Bounds on the lowest ²E′ and ⁴A₂′ levels of three electrons on four charges 5/4 (centred triangle, R = 1.5 bohr)

Three electrons move in the continuum around fixed point charges: X(2), X(3) and X(4) form an equilateral triangle, at a distance R from X(1) at its centre, where R = 1.5. In atomic units Ĥ = h₁ + h₂ + h₃ + 1/r₁₂ + 1/r₁₃ + 1/r₂₃, with h = −∇²/2 − (5/4)/r_X(1) − (5/4)/r_X(2) − (5/4)/r_X(3) − (5/4)/r_X(4). Energies omit the Coulomb energy among the centres, 3·(25/16)/1.5 + 3·(25/16)/2.598 ≈ 4.929. The point group is D3h, with X(1) at (0, 0, 0), X(2) at (1.50, 0, 0), X(3) at (−0.75, 1.30, 0) and X(4) at (−0.75, −1.30, 0). In each of the sectors ²E′ (transforming like x) and ⁴A₂′ (transforming like y(3x² − y²)), the levels are E₀ ≤ E₁ ≤ …, with each multiplet counted once. Enclose E₀.

Bounds are rounded outwards (lower ones and ρ down, upper ones up). Percentage gaps come from the printed numbers.

The simplest bound unites the centres. With the hydrogen-like g_A = −∇²/2 − 5/r_A, h = (1/4)g_X(1) + (1/4)g_X(2) + (1/4)g_X(3) + (1/4)g_X(4), so dropping the repulsion and filling each g's shells gives at least −28.125 for doublets (1s² 2s) and −18.75 for quartets (1s 2s 2p). The states of h below −0.56 are counted by the eigenvalues above 1 of its Birman–Schwinger kernel. Expanding that in 1540 Sturmians, with a bound on the rest, shows that eigenvalue number 31 is at most 0.97, so there are only 30: 7×a₁′ + 6×e′ + 4×a₂″ + 3×e″ + a₂′. Gaussian orbitals |i⟩ approximate those, and 2×a₁′ + 2×e′ + e″ more allow for correlation. Bounds on their residuals prove h ≥ Σ eᵢ|i⟩⟨i| − 0.56(1 − P), where P projects on all 38. These are the main ones used below, with their radius about the centre of charge, their mean inverse distance from each kind of centre (which shows where they sit) and their e:

orbital | √⟨r²⟩ | ⟨1/r_X(1)⟩ | ⟨1/r_X(2)⟩ | e
1a₁′ | 1.16 | 1.36 | 0.70 | −3.2633
1e′ | 1.73 | 0.69 | 0.77 | −2.3797
1a₂″ | 1.93 | 0.66 | 0.50 | −1.7712
2a₁′ | 2.10 | 0.93 | 0.62 | −1.7667
2e′ | 2.4 | 0.51 | 0.51 | −1.4033
1e″ | 2.7 | 0.44 | 0.41 | −1.1937
3e′ | 3.5 | 0.39 | 0.37 | −1.0926

Without repulsion a configuration has its bare energy, the sum of its e. Bazley's projection restores part of the repulsion: by Cauchy–Schwarz, 1/r₁₂ is at least the operator that is (Q r₁₂ Q)⁻¹ on a set Q of orbital pairs and 0 elsewhere. One use of it is to split Ĥ into pairs, as half the sum of hᵢ + hⱼ + 2/rᵢⱼ. Each term is then above −4.681 (³E′) as a triplet and −5.122 (¹A₁′) as a singlet. That gives (3/4)(−4.681 − 5.122) ≥ −7.353 for doublets, which have on average 3/2 pairs of each kind, and (3/2)(−4.681) ≥ −7.022 for quartets, whose three pairs are all triplets. With the three projected repulsions kept together, a state with an electron outside P is only known to lie above the other two electrons' bound plus that electron's −0.56. That is a ceiling on the bounds, at −5.768 − 0.56 = −6.328 for doublets and −5.146 − 0.56 = −5.706 for quartets. With all pairs in Q, the sectors with the lowest bounds are:

sector | lowest configuration | bare | configurations | E₀ ≥
²E′ | (1a₁′)² 1e′ | −3.2633 − 3.2633 − 2.3797 = −8.9063 | 3200 | −7.115
²A₂″ | (1a₁′)² 1a₂″ | −3.2633 − 3.2633 − 1.7712 = −8.2978 | 1584 | −6.594
²A₁′ | (1a₁′)² 2a₁′ | −3.2633 − 3.2633 − 1.7667 = −8.2933 | 1745 | −6.588
²A₂′ | 1a₁′ (1e′)² | −3.2633 − 2.3797 − 2.3797 = −8.0227 | 1449 | −6.366
²E″ | (1a₁′)² 1e″ | −3.2633 − 3.2633 − 1.1937 = −7.7203 | 2896 | ceiling
⁴A₂′ | 1a₁′ (1e′)² | −3.2633 − 2.3797 − 2.3797 = −8.0227 | 722 | −6.631
⁴E′ | 1a₁′ 1e′ 2a₁′ | −3.2633 − 2.3797 − 1.7667 = −7.4097 | 1436 | −6.048
⁴E″ | 1a₁′ 1e′ 1a₂″ | −3.2633 − 2.3797 − 1.7712 = −7.4142 | 1372 | −6.031
⁴A₁′ | 1a₁′ 1e′ 2e′ | −3.2633 − 2.3797 − 1.4033 = −7.0463 | 722 | −5.816
⁴A₂″ | 1a₁′ 1e′ 1e″ | −3.2633 − 2.3797 − 1.1937 = −6.8367 | 720 | ceiling

The next bare energies in ²E′ are 1a₁′ (1e′)² at −8.0227, (1a₁′)² 2e′ at −7.9299 and (1a₁′)² 3e′ at −7.6192. The next bare energies in ⁴A₂′ are 1a₁′ 1e′ 2e′ at −7.0463, 1a₁′ 1e′ 3e′ at −6.7356 and (1e′)² 2a₁′ at −6.5261. With Q limited to pairs of the lowest orbitals (17 s in all), the ceiling and the first two levels' bounds are:

orbitals | ²E′ ceiling | E₀ ≥ | E₁ ≥ | ⁴A₂′ ceiling | E₀ ≥ | E₁ ≥
3 | −6.394 | −7.237 | −7.221 | −5.745 | −6.710 | −6.588
4 | −6.390 | −7.234 | −7.217 | −5.745 | −6.710 | −6.588
5 | −6.361 | −7.205 | −7.191 | −5.731 | −6.694 | −6.574
8 | −6.359 | −7.178 | −6.892 | −5.727 | −6.677 | −6.260
13 | −6.355 | −7.161 | −6.577 | −5.719 | −6.661 | −5.942
18 | −6.350 | −7.156 | −6.534 | −5.718 | −6.657 | −5.901
30 | −6.347 | −7.148 | −6.496 | −5.715 | −6.652 | −5.774
33 | −6.339 | −7.138 | −6.487 | −5.714 | −6.646 | −5.769
38 | −6.328 | −7.115 | −6.465 | −5.706 | −6.631 | −5.759

For a normalized ψ of K symmetrized correlated Gaussians, λ = ⟨Ĥ⟩ is an upper bound and r = (Ĥ − λ)ψ is the residual. If λ < ρ ≤ E₁, then (Ĥ − E₀)(Ĥ − ρ) ≥ 0, which gives Temple's E₀ ≥ λ − ‖r‖²/(ρ − λ). Even with half its kinetic energy, h is certified to stay above −4.2. So with T the electrons' kinetic energy and any s > 0, Ĥ + c ≥ (T + s)/2 for c = 12.6 + s/2. Dividing the product by Ĥ + c discounts the residual's short wavelengths, and gives the weighted bound E₀ ≥ λ − μ(ρ + c)/(ρ − λ) for a certified μ ≥ 2⟨r|(T + s)⁻¹|r⟩. Both norms are rounded up far enough to cover the rounding of λ.

²E′ has ρ = −6.465, s = 2 and c = 13.6:

K | λ | ‖r‖² | μ | Temple's bound | weighted bound | seconds
2 | −6.884 | 3.23 | 0.307 | −14.60 | −12.112 | 0.2
4 | −6.976 | 2.66 | 0.153 | −12.19 | −9.113 | 0.4
8 | −7.022 | 1.97 | 0.0735 | −10.56 | −7.964 | 1
16 | −7.050 | 1.34 | 0.0321 | −9.35 | −7.442 | 2.6
32 | −7.061 | 0.898 | 0.0123 | −8.57 | −7.209 | 10
64 | −7.0650 | 0.499 | 0.00369 | −7.897 | −7.1089 | 42
128 | −7.0662 | 0.255 | 0.00104 | −7.491 | −7.0786 | 160

In the last row ρ − λ = 0.6012, so the weighted bound subtracts 0.00104·7.135/0.6012 ≤ 0.0124.

⁴A₂′ has ρ = −5.759, s = 2 and c = 13.6:

K | λ | ‖r‖² | μ | Temple's bound | weighted bound | seconds
2 | −6.511 | 2.75 | 0.165 | −10.17 | −8.232 | 0.2
4 | −6.578 | 1.96 | 0.0645 | −8.98 | −7.196 | 0.4
8 | −6.600 | 1.39 | 0.0283 | −8.26 | −6.864 | 0.9
16 | −6.6110 | 0.849 | 0.00726 | −7.608 | −6.6779 | 2.9
32 | −6.6136 | 0.437 | 0.00204 | −7.125 | −6.6324 | 11
64 | −6.61437 | 0.211 | 0.000417 | −6.862 | −6.61820 | 45
128 | −6.614520 | 0.114 | 9.10×10⁻⁵ | −6.748 | −6.615355 | 160

In the last row ρ − λ = 0.855520, so the weighted bound subtracts 9.10×10⁻⁵·7.841/0.855520 ≤ 0.000835.

Here are the lower bounds together. In brackets is each one's gap to the best upper bound, relative to the ionization energy (the ion's ground energy, from a separate trial function, less this level's upper bound: −5.735 + 7.066 = 1.331 for ²E′) and the mean electron repulsion (1.325 for ⁴A₂′).

method | ²E′ | ⁴A₂′
united centres | −28.125 (1582%) | −18.75 (916%)
bare | −8.9063 (138%) | −8.0227 (106%)
pairs | −7.353 (22%) | −7.022 (31%)
Bazley, 38 orbitals | −7.115 (3.7%) | −6.631 (1.2%)
Temple | −7.491 (32%) | −6.748 (10%)
weighted | −7.0786 (0.93%) | −6.615355 (0.063%)
E₀ ∈ | [−7.0786, −7.0662] | [−6.615355, −6.614520]

⁴A₂′ − ²E′ is in [0.450845, 0.464080], and the first row whose bound on ⁴A₂′ proves that order is "pairs". Adding at least 4.929 for the centres puts ²E′ above −2.150, at least 0.193 above separated centres with one 1s electron on a charge 5/4, one 1s electron on another charge 5/4 and one 1s electron on another charge 5/4 (−25/32 − 25/32 − 25/32 = −2.34375). Adding at least 4.929 for the centres puts ⁴A₂′ above −1.687, at least 0.656 above separated centres with one 1s electron on a charge 5/4, one 1s electron on another charge 5/4 and one 1s electron on another charge 5/4. The lowest doublet is ²E′, as the same methods give ²A₂″ ≥ −6.594, ²A₁′ ≥ −6.588, ²A₂′ ≥ −6.366 and at least −6.328 in every other sector. The lowest quartet is ⁴A₂′, as the same methods give ⁴E′ ≥ −6.048, ⁴E″ ≥ −6.031, ⁴A₁′ ≥ −5.816 and at least −5.706 in every other sector. The last trial functions have these means, which are not bounds (Σ runs over the electrons or their pairs, and equivalent centres are averaged):

state | kinetic energy | r₁₂ | Σ1/rᵢⱼ | Σ1/r_X(1) | Σ1/r_X(2)
²E′ | 2.880 | 2.25 | 1.636 | 2.885 | 2.127
⁴A₂′ | 3.386 | 2.56 | 1.325 | 2.455 | 2.202